H₄³⁺ as a tall trigonal pyramid: a lower bound from the local energy, built term by term

An electron moves around these fixed nuclei, with positions (x, y, z) in bohr:
  1: charge 1 at (0, 0, 1.8)
  2: charge 1 at (1.11, 0, −0.6)
  3: charge 1 at (−0.55, 0.96, −0.6)
  4: charge 1 at (−0.55, −0.96, −0.6)
E is the ground-state energy. In atomic units, without the constant repulsion between the nuclei, H = −∇²/2 + V, where V is the sum over the nuclei of −(charge)/(distance from the nucleus). Write Δ for ∇².
A variational calculation with many Gaussians gives E ≈ −2.1847 (computed). The task is to prove a lower bound without a basis set.

Terms that are alike share a coefficient, and are written as sums:
  Σ is over all the nuclei
  Σ_A is over nucleus 1
  Σ_B is over nuclei 2, 3 and 4
  Σ_K is over the pairs (2, 3), (2, 4) and (3, 4), 1.9 apart
  Σ_L is over the pairs (1, 2), (1, 3) and (1, 4), 2.6 apart
  Σ_T is over the triple (2, 3, 4)
  Σ_U is over the triples (1, 2, 3), (1, 2, 4) and (1, 3, 4)
Inside a sum, a, b and d are the electron's distances from the first, second and third nucleus. So |∇a| = 1 and Δa = 2/a, and c = ∇a·∇b is the cosine of the angle between the directions to the two nuclei. Also r² = x² + y² + z².

The local energy of φ = exp(−S) is
  W = Hφ/φ = V + ΔS/2 − |∇S|²/2.
For any state ψ, integration by parts gives ⟨ψ|H − W|ψ⟩ = ∫|∇ψ − ψ∇φ/φ|²/2 ≥ 0, so E ≥ inf W (Barta's inequality). Here S must be finite inside the region. It may have cusps, but no kink across a surface, which would add a delta function to W. W is concave in the coefficients of S, so optimizing them is a convex problem with one constraint for each configuration, and only a few constraints are active. Adding a multiple of f to S changes W at the rate Δf/2 − ∇S·∇f. It can raise the best bound by at most its coefficient times the sum of these rates, weighted by the active constraints' Lagrange multipliers. Limits are for ε → 0⁺. Where W diverges, the constraint is that its leading coefficient is not negative, and the rates are those of that coefficient. The rates use the printed coefficients. Multipliers and optimized values are only computed. The multipliers add up to 1, apart from those where W diverges, and negligible ones are left out. “Proved” means that W ≥ the bound was verified for all configurations by interval arithmetic on boxes, with 1/r as a coordinate far away, and with each pole bounded through its coefficient. Proved bounds are rounded down, and the gaps and their percentages come from the bounds and E as printed.

Start with S = α Σ_A(a) + β Σ_B(a), a product of orbitals on all the nuclei. W's poles at the nuclei must not be negative, so α ≥ 1 and β ≥ 1. But far away all the ∇a are parallel, so |∇S|² tends to at least 16, and the best bound is only −8. S needs each cusp only near its own nucleus.

Each new term comes from a scan of simple ones, with additive constants sized from the variational calculation. Every candidate in turn is added, with all the coefficients roughly optimized, and one is picked by how close its bound comes to the computed E, with a penalty for a long formula. The other candidates shown are sampled afterwards, favouring those that gain, but leaving out any that beat it or nearly tie. Pairs of the candidates shown are tried too, though some may be skipped. A pair is kept only if it looks clearly better than those tried that include the term picked and have no tiny coefficient. The search also tries dropping a term that it added earlier, or changing any additive constant in it. These tries are reported only when they are adopted.

Round 1. About 140 candidates are tried for a term γf, including these:
  f = Σ_K((a − b)²/(a + b)²), Δf = Σ_K(4(a − b)/(a(a + b)²) − 4(a − b)/(b(a + b)²) + 4(1 − c)/(a + b)² − 4(a − b)²/(a(a + b)³) − 4(a − b)²/(b(a + b)³) + 12(1 + c)(a − b)²/(a + b)⁴).
  f = ln(0.7 Σ_A(exp(−a)) + Σ_B(exp(−a))).
  f = z²/(3 + r²), Δf = 2/(3 + r²) − 14z²/(3 + r²)² + 8r²z²/(3 + r²)³.
  f = Σ_U(abd/(a + b + d)²).
  f = Σ_B(ln(3 + a)), Δf = Σ_B(2/(a(3 + a)) − 1/(3 + a)²).
  f = √(3 + r²), Δf = 3/√(3 + r²) − r²/((3 + r²)√(3 + r²)).
With all the coefficients optimized again:
  f | best γ | bound
  Σ_K((a − b)²/(a + b)²) | −0.47 | −3.87
  ln(0.7 Σ_A(exp(−a)) + Σ_B(exp(−a))) | −1.2 | −2.25
  z²/(3 + r²) | no gain (meaning under about 1% of what is left to gain)
  Σ_U(abd/(a + b + d)²) | 2.2 | −2.57
  Σ_B(ln(3 + a)) | 7.4 | −3.89
  √(3 + r²) | −3.5 | −2.67
Keep ln(0.7 Σ_A(exp(−a)) + Σ_B(exp(−a))), so that S = α Σ_A(a) + β Σ_B(a) + γ ln(0.7 Σ_A(exp(−a)) + Σ_B(exp(−a))).
With γ = −1.2, β = 0.16 and α = 0.096, E ≥ −2.258 is proved, which leaves a gap of 0.073 to the computed E.
At the optimum, the active constraints are:
  (1) (0, 0, 0.2), 1.4 from nuclei 2, 3 and 4: multiplier 0.44
  (2) (1.54, 0, −0.8), 0.47 from nucleus 2: multiplier 0.38
  (3) (0, 0, −1.4), 1.4 from nuclei 2, 3 and 4: multiplier 0.18

Round 2. About 130 candidates are tried for a term δf, including these:
  f = Σ_L(ln(3 + ab)), Δf = Σ_L(2a/(b(3 + ab)) + 2b/(a(3 + ab)) + 2c/(3 + ab) − a²/(3 + ab)² − b²/(3 + ab)² − 2abc/(3 + ab)²).
  f = Σ_K(ln(a + b)), Δf = Σ_K(2/(a(a + b)) + 2/(b(a + b)) − 2(1 + c)/(a + b)²).
  f = Σ_U(ln(a + b + d)).
  f = Σ_B(ln(1 + a)), Δf = Σ_B(2/(a(1 + a)) − 1/(1 + a)²).
  f = Σ_L((a − b)²/(a + b)²), Δf = Σ_L(4(a − b)/(a(a + b)²) − 4(a − b)/(b(a + b)²) + 4(1 − c)/(a + b)² − 4(a − b)²/(a(a + b)³) − 4(a − b)²/(b(a + b)³) + 12(1 + c)(a − b)²/(a + b)⁴).
  f = Σ_B(√(3 + a²)), Δf = Σ_B(3/√(3 + a²) − a²/((3 + a²)√(3 + a²))).
  f = Σ_K(ab/(0.3 + a + b)), Δf = Σ_K(2a/(b(0.3 + a + b)) + 2b/(a(0.3 + a + b)) + 2c/(0.3 + a + b) − 2a(2 + c)/(0.3 + a + b)² − 2b(2 + c)/(0.3 + a + b)² + 4ab(1 + c)/(0.3 + a + b)³).
With all the coefficients optimized again:
  f | rates at (1), (2), (3) | weighted sum | best δ | bound
  Σ_L(ln(3 + ab)) | 0.88, −1.1, −0.56 | −0.13 | −0.0095 | −2.255
  Σ_K(ln(a + b)) | 0.44, −1.4, −0.21 | −0.38 | −0.040 | −2.245
  Σ_U(ln(a + b + d)) | 1.32, −1.21, −0.536 | 0.025 | 0.037 | −2.256
  Σ_B(ln(1 + a)) | 0.22, −0.64, −0.15 | −0.17 | −0.13 | −2.238
  Σ_L((a − b)²/(a + b)²) | 1.2, 0.18, 0.026 | 0.60 | 0.0044 | −2.254
  Σ_B(√(3 + a²)) | 1.1, −1.1, 0.58 | 0.17 | 0.12 | −2.235
  Σ_K(ab/(0.3 + a + b)) | 0.090, −0.32, −0.35 | −0.15 | −0.074 | −2.250
Keep Σ_B(√(3 + a²)), so that S = α Σ_A(a) + β Σ_B(a) + γ ln(0.7 Σ_A(exp(−a)) + Σ_B(exp(−a))) + δ Σ_B(√(3 + a²)).
With δ = 0.11, γ = −1.274, β = 0.066 and α = 0.1, E ≥ −2.238 is proved, which leaves a gap of 0.053.
At the optimum, the active constraints are:
  (1) (0, 0, 0), 1.3 from nuclei 2, 3 and 4: multiplier 0.42
  (2) (0.01, 0, −1.35), 1.3 from nuclei 2, 3 and 4: multiplier 0.24
  (3) (0, 0, 2.6), 0.80 from nucleus 1: multiplier 0.18
  (4) (1.41, 0, −0.73), 0.33 from nucleus 2: multiplier 0.16

Round 3. About 120 candidates are tried for a term ηf, including these:
  f = Σ_L(b/(0.3 + a)), Δf = Σ_L(2/(b(0.3 + a)) − 2b/(a(0.3 + a)²) − 2c/(0.3 + a)² + 2b/(0.3 + a)³).
  f = Σ_L(1/(a + b)), Δf = Σ_L(−2/(a(a + b)²) − 2/(b(a + b)²) + 4(1 + c)/(a + b)³).
  f = Σ_A(ln(0.3 + a)), Δf = Σ_A(2/(a(0.3 + a)) − 1/(0.3 + a)²).
  f = ln(Σ(exp(−2a))), for which, with m for the sum, ∇m = Σ((−2 exp(−2a))∇a), Δm = Σ((4 − 4/a) exp(−2a)) and Δf = Δm/m − |∇m|²/m².
  f = Σ_L(1/(a² + b²)), Δf = Σ_L(−12/(a² + b²)² + 8a²/(a² + b²)³ + 8b²/(a² + b²)³ + 16abc/(a² + b²)³).
  f = Σ_L(b/(1 + a)), Δf = Σ_L(2/(b(1 + a)) − 2b/(a(1 + a)²) − 2c/(1 + a)² + 2b/(1 + a)³).
  f = ln(0.3 + r²), Δf = 6/(0.3 + r²) − 4r²/(0.3 + r²)².
With all the coefficients optimized again:
  f | rates at (1), (2), (3), (4) | weighted sum | best η | bound
  Σ_L(b/(0.3 + a)) | 0.67, 0.34, 6.2, 0.23 | 1.5 | 0.00094 | −2.234
  Σ_L(1/(a + b)) | −0.40, 0.19, 0.50, 0.25 | 0.0076 | no gain
  Σ_A(ln(0.3 + a)) | 0.37, −0.26, −0.93, −0.33 | −0.13 | −0.029 | −2.232
  ln(Σ(exp(−2a))) | 0.55, 1.1, 1.2, −2.6 | 0.30 | 0.11 | −2.211
  Σ_L(1/(a² + b²)) | −0.63, 0.17, 0.29, 0.25 | −0.13 | −0.030 | −2.233
  Σ_L(b/(1 + a)) | 0.47, 0.24, 0.28, 0.11 | 0.32 | 0.011 | −2.232
  ln(0.3 + r²) | 10, −0.74, −1.2, −1.4 | 3.6 | 0.0023 | −2.230
Keep ln(Σ(exp(−2a))), so that S = α Σ_A(a) + β Σ_B(a) + γ ln(0.7 Σ_A(exp(−a)) + Σ_B(exp(−a))) + δ Σ_B(√(3 + a²)) + η ln(Σ(exp(−2a))).
With η = 0.11, δ = 0.134, γ = −1.64, β = 0.004 and α = 0.073, E ≥ −2.213 is proved, which leaves a gap of 0.028.
At the optimum, the active constraints are:
  (1) (0.5, 0, −0.1), 0.79 from nucleus 2: multiplier 0.32
  (2) (1.4, 0, −0.9), 0.42 from nucleus 2: multiplier 0.17
  (3) (0, 0, −0.1), 1.2 from nuclei 2, 3 and 4: multiplier 0.15
  (4) (0.99, 0, −1.24), 0.65 from nucleus 2: multiplier 0.15
  (5) (0, 0, 2.8), 1.0 from nucleus 1: multiplier 0.13
  (6) (1.5, 0.8, −0.1), 1.0 from nucleus 2: multiplier 0.08

Round 4. About 120 candidates are tried for a term ζf, including these:
  f = Σ_K(1/(a + b)), Δf = Σ_K(−2/(a(a + b)²) − 2/(b(a + b)²) + 4(1 + c)/(a + b)³).
  f = Σ_T(ln(a + b + d)).
  f = √(3 + r²).
  f = Σ_B(1/(0.3 + a²)), Δf = Σ_B(8a²/(0.3 + a²)³ − 6/(0.3 + a²)²).
  f = Σ_U(1/(a + b + d)).
  f = Σ_B(1/(3 + a²)), Δf = Σ_B(8a²/(3 + a²)³ − 6/(3 + a²)²).
  f = Σ_K(ln(a² + b²)), Δf = Σ_K(12/(a² + b²) − 4a²/(a² + b²)² − 4b²/(a² + b²)² − 8abc/(a² + b²)²).
With all the coefficients optimized again:
  f | rates at (1), (2), (3), (4), (5), (6) | weighted sum | best ζ | bound
  Σ_K(1/(a + b)) | −0.34, 0.51, −0.36, 0.32, 0.20, 0.46 | 0.035 | 0.023 | −2.2110
  Σ_T(ln(a + b + d)) | 0.42, −0.33, 0.49, −0.15, −0.44, −0.45 | 0.036 | 0.088 | −2.2100
  √(3 + r²) | 0.80, −0.58, 0.89, −0.31, −1.2, −0.43 | 0.054 | 0.22 | −2.2042
  Σ_B(1/(0.3 + a²)) | 0.43, −0.50, 0.68, 2.0, 0.23, 1.9 | 0.64 | 0.0019 | −2.2109
  Σ_U(1/(a + b + d)) | −0.30, 0.22, −0.33, 0.17, 0.22, 0.18 | −0.040 | −0.074 | −2.2099
  Σ_B(1/(3 + a²)) | −0.19, 0.021, −0.19, 0.011, 0.15, 0.19 | −0.049 | −0.054 | −2.2098
  Σ_K(ln(a² + b²)) | 2.8, −2.3, 3.8, −0.77, −2.6, −2.5 | 0.42 | 0.0081 | −2.2097
Keep √(3 + r²), so that S = α Σ_A(a) + β Σ_B(a) + γ ln(0.7 Σ_A(exp(−a)) + Σ_B(exp(−a))) + δ Σ_B(√(3 + a²)) + η ln(Σ(exp(−2a))) + ζ√(3 + r²).
With ζ = 0.2, η = 0.08, δ = 0.11, γ = −1.58, β = −0.0195 and α = 0.009, E ≥ −2.2048 is proved, which leaves a gap of 0.020.
At the optimum, the active constraints are:
  (1) (1.29, 0.77, 0.16), 1.1 from nucleus 2: multiplier 0.57
  (2) (0.57, 0, −0.97), 0.65 from nucleus 2: multiplier 0.3
  (3) (0, 0, −0.1), 1.2 from nuclei 2, 3 and 4: multiplier 0.08
  (4) (1.22, 0, −0.67), 0.13 from nucleus 2: multiplier 0.05

Round 5. About 110 candidates are tried for a term κf, including these:
  f = Σ_B(ln(1 + a²)), Δf = Σ_B(6/(1 + a²) − 4a²/(1 + a²)²).
  f = Σ_L(ln(a + b)), Δf = Σ_L(2/(a(a + b)) + 2/(b(a + b)) − 2(1 + c)/(a + b)²).
  f = Σ_L(a/(1 + b)), Δf = Σ_L(2/(a(1 + b)) − 2a/(b(1 + b)²) − 2c/(1 + b)² + 2a/(1 + b)³).
  f = Σ_L(a/(0.3 + b)), Δf = Σ_L(2/(a(0.3 + b)) − 2a/(b(0.3 + b)²) − 2c/(0.3 + b)² + 2a/(0.3 + b)³).
One more from the sample is left out, because its weighted sum of rates is unreliable.
With all the coefficients optimized again:
  f | rates at (1), (2), (3), (4) | weighted sum | best κ | bound
  Σ_B(ln(1 + a²)) | −1.5, 1.9, 1.7, 1.1 | −0.094 | −0.0061 | −2.2038
  Σ_L(ln(a + b)) | −0.49, −0.027, 1.3, 0.79 | −0.14 | −0.031 | −2.2012
  Σ_L(a/(1 + b)) | 0.88, −1.4, 1.3, −13 | −0.46 | −0.033 | −2.1989
  Σ_L(a/(0.3 + b)) | 2.0, −1.6, 2.4, −63 | −2.3 | −0.0016 | −2.2034
Keep Σ_L(a/(1 + b)), so that S = α Σ_A(a) + β Σ_B(a) + γ ln(0.7 Σ_A(exp(−a)) + Σ_B(exp(−a))) + δ Σ_B(√(3 + a²)) + η ln(Σ(exp(−2a))) + ζ√(3 + r²) + κ Σ_L(a/(1 + b)).
With κ = −0.03, ζ = 0.46, η = 0.065, δ = 0.12, γ = −1.556, β = −0.0906 and α = −0.032, E ≥ −2.1995 is proved, which leaves a gap of 0.015.

In all, S = −0.032 Σ_A(a) − 0.0906 Σ_B(a) − 1.556 ln(0.7 Σ_A(exp(−a)) + Σ_B(exp(−a))) + 0.12 Σ_B(√(3 + a²)) + 0.065 ln(Σ(exp(−2a))) + 0.46√(3 + r²) − 0.03 Σ_L(a/(1 + b))
gives E ≥ −2.1995. The gap is 0.68% of the binding energy, −E.